Raising a lower bound with many small moment matrices: one N–F σ bond and four lone pairs of the molecule CCC(C)=NF with its N–F bond stretched to 2.10 Å

The molecule C₄H₈FN (SMILES CCC(C)=NF, with its heavy atoms numbered from the left), with its N–F bond stretched from 1.40 to 2.10 Å. We keep 10 electrons in 6 atom-centred combinations of RHF/6-31G orbitals, and freeze the other 38. They are 1 = s(F), 2 = sp(N), 3 = p(F), 4 = p′(F), 5 = p(N→F), 6 = p(F→N).

Let a_p and b_p remove an up and a down electron from orbital p, and E_pq = a_p†a_q + b_p†b_q. Then H = Σ h_pq E_pq + ½ Σ (pq|rs) (E_pq E_rs − δ_qr E_ps) is defined by these rounded integrals, with h_pq = h_qp and (pq|rs) = (qp|rs) = (rs|pq). Any others are set to zero. That can drop small repulsion integrals. With that and the rounding, this H is only a model of the active space. Energies are in millihartree.
h11 = −7087, h22 = −3623, h33 = −6262, h44 = −6250, h55 = −3389, h66 = −6256, h12 = −13, h13 = −1, h14 = 23, h15 = −55, h16 = −233, h23 = 1, h24 = −1, h25 = −320, h26 = 23, h35 = −1, h36 = −3, h45 = 4, h46 = 35, h56 = −6
(11|11) = 907, (11|22) = 240, (11|33) = 858, (11|44) = 855, (11|55) = 259, (11|66) = 832, (22|22) = 791, (22|33) = 245, (22|44) = 246, (22|55) = 656, (22|66) = 272, (33|33) = 889, (33|44) = 799, (33|55) = 264, (33|66) = 790, (44|44) = 884, (44|55) = 264, (44|66) = 788, (55|55) = 714, (55|66) = 299, (66|66) = 874
(13|13) = 171, (14|14) = 170, (16|16) = 156, (25|25) = 99, (34|34) = 44, (36|36) = 46, (46|46) = 46, (56|56) = 6
(11|12) = 3, (11|15) = 6, (11|16) = −40, (11|24) = 3, (11|25) = 35, (11|26) = −13, (11|46) = −4, (11|56) = −15, (22|12) = −8, (22|14) = −8, (22|15) = −12, (22|16) = 33, (22|25) = −6, (22|45) = −3, (22|46) = −5, (22|56) = −17, (33|14) = −2, (33|15) = 4, (33|16) = 10, (33|24) = 2, (33|25) = 36, (33|26) = −11, (33|46) = −4, (33|56) = −11, (44|14) = −4, (44|15) = 4, (44|16) = 11, (44|24) = 3, (44|25) = 36, (44|26) = −11, (44|46) = −5, (44|56) = −11, (55|12) = −6, (55|14) = −2, (55|15) = −13, (55|16) = 40, (55|25) = 24, (55|26) = 3, (55|56) = −17, (66|15) = 4, (66|16) = 46, (66|24) = 2, (66|25) = 44, (66|26) = −11, (66|46) = −5, (66|56) = −10
(12|16) = −5, (12|25) = −3, (13|36) = 19, (14|46) = 19, (15|16) = −6, (16|25) = 10, (16|26) = 2, (16|56) = 6, (24|25) = −2, (25|26) = −4, (25|56) = 6

E₀ is the lowest energy of this finite-basis H for 10 electrons with total spin 0. ⟨H⟩ is linear in the moments γ_pq = ⟨E_pq⟩ and Γ(pq|rs) = ⟨E_pq E_rs⟩ − δ_qr γ_ps, the spin-free one- and two-electron reduced density matrices (RDMs). As H is real, we can take the state to be real, with γ_pq = γ_qp and Γ(pq|rs) = Γ(rs|pq) = Γ(qp|sr). Minimizing ⟨H⟩ over all values of the moments that meet a chosen set of necessary conditions is a semidefinite program, and gives a lower bound (the variational 2-RDM method, or bootstrap).

Our operators are the excitations E_pq, the triplet excitations M_pq = √6 b_p†a_q, the singlet pairs S_pq = b_q a_p + b_p a_q, the triplet pairs T_pq = √6 a_q a_p, the hole pairs S† and T†, and c_p = √2 a_p and c†. The square roots only clear fractions. Averaging a state over all directions of its spin leaves γ and Γ unchanged, so we always do so, for trial states too. Then γ and Γ determine the averages of our operators' products. Normal ordering gives
⟨S_pq†S_rs⟩ = Γ(pr|qs) + Γ(ps|qr)
⟨T_pq†T_rs⟩ = Γ(pr|qs) − Γ(ps|qr)
For holes, add 2δ_pq w_rs + 2δ_rs w_pq − δ_ps w_rq − δ_rq w_ps to each Γ(pq|rs), where w = δ − γ.

The N-representability conditions that we impose are:
- Sum rules, two for the number of electrons and one for the total spin: Σ γ_pp = 10, Σ_r Γ(pq|rr) = 9γ_pq and Σ_r Γ(pr|rq) = −3γ_pq.
- Box bounds: 0 ≤ γ_pp ≤ 2, 0 ≤ Γ(pp|qq) ≤ 4, and any other γ is within ±1 and Γ within ±2.
- ⟨A†A⟩ ≥ 0 for each single operator A above.
- The square O†O has ⟨O†O⟩ ≥ 0 for every real combination O of the operators in a chosen basis, so that their moment matrix ⟨A†B⟩ is positive semidefinite. It has a block for each type of operator, and the constant 1 counts as type E. Complete blocks give the P (S, T), Q (S†, T†) and G (E, M) conditions. With only two holes, Q alone would already be exact.

This H is small enough to diagonalize, so we do that first. To make a trial state, we take the main kets of the exact lowest state, and optimize and round their amplitudes. This trial state, which we don't normalize, gives an upper bound. In its kets, pq creates the singlet pair a_p†b_q† + a_q†b_p†, and pp creates a_p†b_p†.
ψ = 200|11 22 33 44 66⟩ + 173|11 22 33 44 56⟩ + 35|11 22 33 44 55⟩ − 24|11 33 44 55 66⟩ − 11|11 26 33 44 55⟩ − 9|15 22 33 44 66⟩ − 8|11 25 33 44 66⟩ − 3|16 22 33 44 55⟩ − 3|22 33 44 55 66⟩
Its energy is U ≈ −32378.098. The orbitals hold 2.00, 1.99, 2.00, 2.00, 0.63 and 1.39 electrons, each rounded separately. By the gap we mean U minus the lower bound, and by a gain or loss a rise or fall of the lower bound. We also solve with complete blocks beforehand, and use that bound and E₀ to judge our progress and decide when to stop.

We start with these operators in the basis:
Complete blocks: E, M
The bound is then −32405.79.

Small matrices are cheaper than large ones, so instead of enlarging that basis we now choose small sets of operators of one type, and require each set's own moment matrix to be positive semidefinite. Sets may overlap. A step can start a new set, extend one, or merge two, and its cost is the number of new entries below the diagonal. At each step we look for moves that would rule out the current minimizer, and shortlist them by cheap estimates that use ψ. We try each candidate by solving again, and keep the one that gains most for its cost. Those that we show or work through are picked afterwards: the best of each sort of move, and a random sample of the others. Choices are made before rounding, and ties or very near ties are broken arbitrarily. Gains, losses and computed bounds follow from the rounded gaps, so a very small gain or loss shows as zero. Moments, matrix entries, weights and other diagnostics are each rounded from unrounded values, so they can disagree in the last digits, or show as zero when small. Numbers are computed in floating point unless they are called proved. Proved bounds are rounded outwards, and the windows between them come from the printed numbers. By the minimizer we mean the optimal moments, taken near their analytic centre if they aren't unique.

The dual solution is a certificate: it writes ⟨H⟩ as the bound plus nonnegative terms, such as weighted squares. A term's slack is its value in ψ, so the slacks add up to the gap and show where the bound, or ψ, falls short. In a tight certificate, an operator's square can therefore have a large weight only if the operator nearly annihilates ψ. A certificate's split into squares isn't unique, so squares that we quote in different places can come from different splits.

Step 1. The gap is 27.69. We try 18 candidates, and show 7.
Slack in each block or other part of the certificate, leaving out any that rounds to zero: single operators 4.8, E 15.7, M 7.2.
Terms with most slack, taking at most one from each block: the square of E22 + 0.81 E55 − 0.42 E11 − 1.49 + … with weight 187 has 6; the square of S66† with weight 84 has 4.0; the square of M25 − 0.31 M52 + 0.18 M66 − 0.17 M26 + … with weight 21 has 2.5.
candidate | a violated O | ⟨O†O⟩ | in ψ | cost | gain
start {S11†, S33†} | S11† + S33† | −0.055 | 0.0004 | 1 | 1.77
start {S11†, S44†} | S11† + S44† | −0.056 | 0.0004 | 1 | 1.77
start {S11†, S66†} | S11† + S66† | −0.24 | 0.040 | 1 | 6.39
start {S22†, S44†, S66†} | S66† + 0.8 S22† + 0.7 S44† | −0.61 | 0.010 | 3 | 8.10
start {S22†, S55†} | S22† + 0.4 S55† | −0.22 | 0.12 | 1 | 16.30
start {S22†, S66†} | S22† + S66† | −0.44 | 0.005 | 1 | 5.11
start {S33†, S44†} | S33† + S44† | −0.11 | 0 | 1 | 1.10
We start {S22†, S55†}.

Step 2. The gap is 11.39. We try 20 candidates, and show 8.
Slack by part: single operators 2.0, E 5.3, M 4.0, S† 0.1.
The off-diagonal moments that lower the minimizer's energy most, relative to ψ, are Γ(25|66) = −0.11 (−0.02 in ψ; coefficient 88 in ⟨H⟩, counting every term with this moment), Γ(16|16) = −0.05 (0.00 in ψ; coefficient 156 in ⟨H⟩) and Γ(11|25) = −0.07 (0.02 in ψ; coefficient 70 in ⟨H⟩).
The minimizer has Γ(26|26) = −0.056 (−0.02 in ψ; coefficient 0 in ⟨H⟩), Γ(22|22) = 1.92 (1.98 in ψ), Γ(66|66) = 0.76 (0.80 in ψ), γ22 = 1.952 and γ66 = 1.378. For O = S66† + 0.9 S22†,
⟨O†O⟩ = [4 − 4γ66 + 2Γ(66|66)] + 0.81[4 − 4γ22 + 2Γ(22|22)] + 3.6Γ(26|26) = 0.008 + 0.026 − 0.202 = −0.168, against 0.007 in ψ.
candidate | a violated O | ⟨O†O⟩ | in ψ | cost | gain
add S66† to {S22†, S55†} | S66† + 0.9 S22† | −0.17 | 0.007 | 2 | 3.00
start {S11†, S44†} | S11† + S44† | −0.040 | 0.0004 | 1 | 1.28
start {S11†, S66†} | S11† + S66† | −0.20 | 0.040 | 1 | 5.03
start {S16†, S44†} | S16† − S44† | −0.024 | 0.0004 | 1 | 0.83
start {S22†, S66†} | S66† + 0.9 S22† | −0.17 | 0.007 | 1 | 0.50
start {S55†, S66†} | S66† − 0.2 S55† | −0.047 | 0.0010 | 1 | 2.98
start {T25†, T26†, T56†} | T26† + T56† − 0.8 T25† | −0.20 | 0 | 3 | 1.42
start {T25†, T56†} | T25† − T56† | −0.065 | 0 | 1 | 0.65
We start {S11†, S66†}.

Step 3. The gap is 6.36. We try 19 candidates, and show 4.
Slack by part: single operators 0.6, E 2.5, M 2.3, S† 1.0.
Terms with most slack: the square of E55 + 0.87 E22 + 0.57 E65 − 2.39 + … with weight 105 has 1.2; the square of S11† + 0.63 S66† with weight 67 has 1.0; the square of M22 − 0.5 M15 + 0.34 M56 + 0.33 M65 + … with weight 18 has 0.6.
The minimizer has Γ(66|66) = 0.780 (0.800 in ψ), Γ(56|66) = 0.629 (0.67 in ψ; coefficient −20 in ⟨H⟩), γ55 = 0.69, γ56 = 0.756, γ66 = 1.390, Γ(55|66) = 0.73 and Γ(56|65) = 0.51. For O = S66† + 0.2 S56†,
⟨O†O⟩ = [4 − 4γ66 + 2Γ(66|66)] + 0.04[2 − γ55 − γ66 + Γ(55|66) + Γ(56|65)] + 0.4[2Γ(56|66) − 2γ56] = 0.000 + 0.046 − 0.102 = −0.056, against less than 0.0001 in ψ.
candidate | a violated O | ⟨O†O⟩ | in ψ | cost | gain
add S56† to {S11†, S66†} | S66† + 0.2 S56† | −0.056 | <0.0001 | 2 | 2.86
start {S25†, S55†, S56†} | S25† + 0.5 S56† + 0.4 S55† | −0.030 | 0.0001 | 3 | 2.26
start {S56†, S66†} | S66† + 0.2 S56† | −0.056 | <0.0001 | 1 | 2.71
start {T25†, T56†} | T25† − T56† | −0.058 | 0 | 1 | 0.59
We start {S56†, S66†}.

Step 4. The gap is 3.65. We try 18 candidates, and show 6.
Terms with most slack: the square of M36 − 0.87 M35 − 0.23 M63 − 0.19 M13 + … with weight 24 has 0.7; the square of E46 + 0.44 E14 + 0.31 E64 + 0.72 + … with weight 34 has 0.39; the square of S25† with weight 101 has 0.25.
The minimizer has Γ(36|36) = −0.06 (0.00 in ψ; coefficient 46 in ⟨H⟩). For A = S33† and B = S66†,
⟨A†A⟩ = 4 − 4γ33 + 2Γ(33|33) = 0
⟨A†B⟩ = 2Γ(36|36) = −0.11, ⟨B†B⟩ = 4 − 4γ66 + 2Γ(66|66) = 0.05
So O = A + 0.8B has ⟨O†O⟩ = −0.14, against 0.031 in ψ.
candidate | a violated O | ⟨O†O⟩ | in ψ | cost | gain
add S33† to {S11†, S66†} | S33† + 0.8 S66† | −0.14 | 0.031 | 2 | 1.71
start {S25†, S26†} | S25† − 0.8 S26† | −0.012 | <0.0001 | 1 | 0.56
start {S25†, S55†} | S25† − 0.07 S55† | −0.0063 | 0.0014 | 1 | 0.71
start {S25†, S66†} | S25† − 0.4 S66† | −0.012 | 0.0014 | 1 | 0.80
start {S33†, S44†, S66†} | S66† + 0.9 S33† + 0.9 S44† | −0.39 | 0.048 | 3 | 3.26
start {S33†, S66†} | S33† + 0.8 S66† | −0.14 | 0.031 | 1 | 1.59
We start {S33†, S66†}.

Step 5. The gap is 2.064. We try 20 candidates, and show 8.
Terms with most slack: the square of M46 − M45 − 0.4 M11 + 0.21 M42 + … with weight 20 has 0.7; the square of E46 + 0.29 E64 + 0.14 E54 + 0.5 + … with weight 34 has 0.40.
The minimizer has Γ(26|65) = −0.015 (−0.047 in ψ; coefficient 0 in ⟨H⟩) and Γ(25|66) = −0.048 (−0.018 in ψ; coefficient 88 in ⟨H⟩). For A = T26† and B = T56†,
⟨A†A⟩ = 6 − 3γ22 − 3γ66 + Γ(22|66) − Γ(26|62) = 0
⟨A†B⟩ = −3γ25 + Γ(25|66) − Γ(26|65) = −0.014, ⟨B†B⟩ = 6 − 3γ55 − 3γ66 + Γ(55|66) − Γ(56|65) = 0
So O = A + B has ⟨O†O⟩ = −0.028, against 0 in ψ.
candidate | a violated O | ⟨O†O⟩ | in ψ | cost | gain
add S66† to {S22†, S55†} | S22† − S66† + 0.3 S55† | −0.052 | <0.0001 | 2 | 0.073
add S25† to {S11†, S66†} | S25† − 0.4 S66† | −0.0081 | 0.0014 | 2 | 0.531
add S44† to {S11†, S66†} | S44† + 0.8 S66† | −0.15 | 0.031 | 2 | 1.709
start {S11†, S44†} | S44† + 0.9 S11† | −0.011 | 0.0003 | 1 | 0.405
start {S25†, S26†} | S25† − 0.7 S26† | −0.0081 | <0.00001 | 1 | 0.392
start {S44†, S66†} | S44† + 0.8 S66† | −0.15 | 0.031 | 1 | 1.618
start {T24†, T45†} | T24† + T45† | −0.026 | 0 | 1 | 0.069
start {T26†, T56†} | T26† + T56† | −0.028 | 0 | 1 | 0.129
We start {S44†, S66†}.

Step 6. The gap is 0.446. We try 22 candidates, and show 6.
Terms with most slack: the square of S16† with weight 255 has 0.09; the square of E16 − 0.94 E15 + 0.35 E55 − 0.86 + … with weight 58 has 0.05.
The minimizer has γ55 = 0.633 (0.629 in ψ). For A = T25† and B = T56†,
⟨A†A⟩ = 6 − 3γ22 − 3γ55 + Γ(22|55) − Γ(25|52) = 0
⟨A†B⟩ = 3γ26 + Γ(25|56) − Γ(26|55) = 0.0042, ⟨B†B⟩ = 6 − 3γ55 − 3γ66 + Γ(55|66) − Γ(56|65) = 0
So O = A − B has ⟨O†O⟩ = −0.0084, against 0 in ψ.
candidate | a violated O | ⟨O†O⟩ | in ψ | cost | gain
merge {S11†, S66†} and {S44†, S66†} | S44† + 0.8 S11† | −0.0019 | 0.00023 | 1 | 0.091
add S16† to {S22†, S55†} | S16† − 0.02 S55† | −0.00076 | 0.000039 | 2 | 0.187
start {S15†, S25†} | S25† − 0.7 S15† | −0.0035 | 0.00011 | 1 | 0.097
start {S16†, S56†} | S16† + 0.03 S56† | −0.00076 | 0.00019 | 1 | 0.195
start {T12†, T56†} | T12† − T56† | −0.019 | 0 | 1 | 0.038
start {T25†, T56†} | T25† − T56† | −0.0084 | 0 | 1 | 0.037
We start {S16†, S56†}.

We stop here, because the gap meets our target of 0.331. We did try 22 more candidates, which would have gained up to 0.068, but we leave them out. We end with 6 sets and 6 entries, for which the bound is −32378.349 and the gap is 0.251:
set | loss if removed
S22†, S55† | 4.90
S11†, S66† | 3.80
S56†, S66† | 2.88
S33†, S66† | 1.642
S44†, S66† | 1.628
S16†, S56† | 0.195
Merging all the sets of each type would take 28 entries and leave a gap of 0.071.

Completing every block, which gives all of P, Q and G, would leave a gap of 0.062. Adding the T1 and T2 conditions as well, ⟨O†O + OO†⟩ ≥ 0 for every cubic O, would leave 0.062.

The sum-of-squares certificate for the conditions that we chose, rounded to rational numbers and verified in exact arithmetic, proves E₀ ≥ −32378.349. These are some of its main squares:
weight | operator | slack
204 | S22† + 0.12 S55† | 0.002
173 | S66† + 0.2 S56† | 0.001
155 | E16 + 0.33 E55 + 0.18 E22 − 1.04 + … | 0.019
96 | M22 − 0.28 M65 + 0.27 M56 − 0.24 M55 + … | 0.016
43 | E55 + 0.8 E65 − 0.34 E66 − 1.59 + … | 0.005
25 | M65 + 0.57 M15 + 0.29 M16 − 0.22 M26 + … | 0.006
To see why S22† and S55† go together, note that S22†|11 33 44 55 66⟩ = S55†|11 22 33 44 66⟩. These kets have amplitudes −24 and 200 in ψ, so they cancel in S22† + 0.12 S55†. Its square averages to 0 in ψ, against 0.023 for S22† alone.
Note that S66†|11 22 33 44 55⟩ = −S56†|11 22 33 44 56⟩. These kets have amplitudes 35 and 173 in ψ, so they cancel in S66† + 0.2 S56†. Its square averages to 0.00001 in ψ, against 0.048 for S66† alone.
Since E16 puts an electron into the nearly full s(F), it nearly annihilates ψ, and its square averages to only 0.0021 there.

With the trial state, we have proved −32378.349 ≤ E₀ ≤ −32378.097, a window of 0.252. Our earlier diagonalization gave E₀ ≈ −32378.160, so the lower bound is off by 0.189 and the upper by 0.063.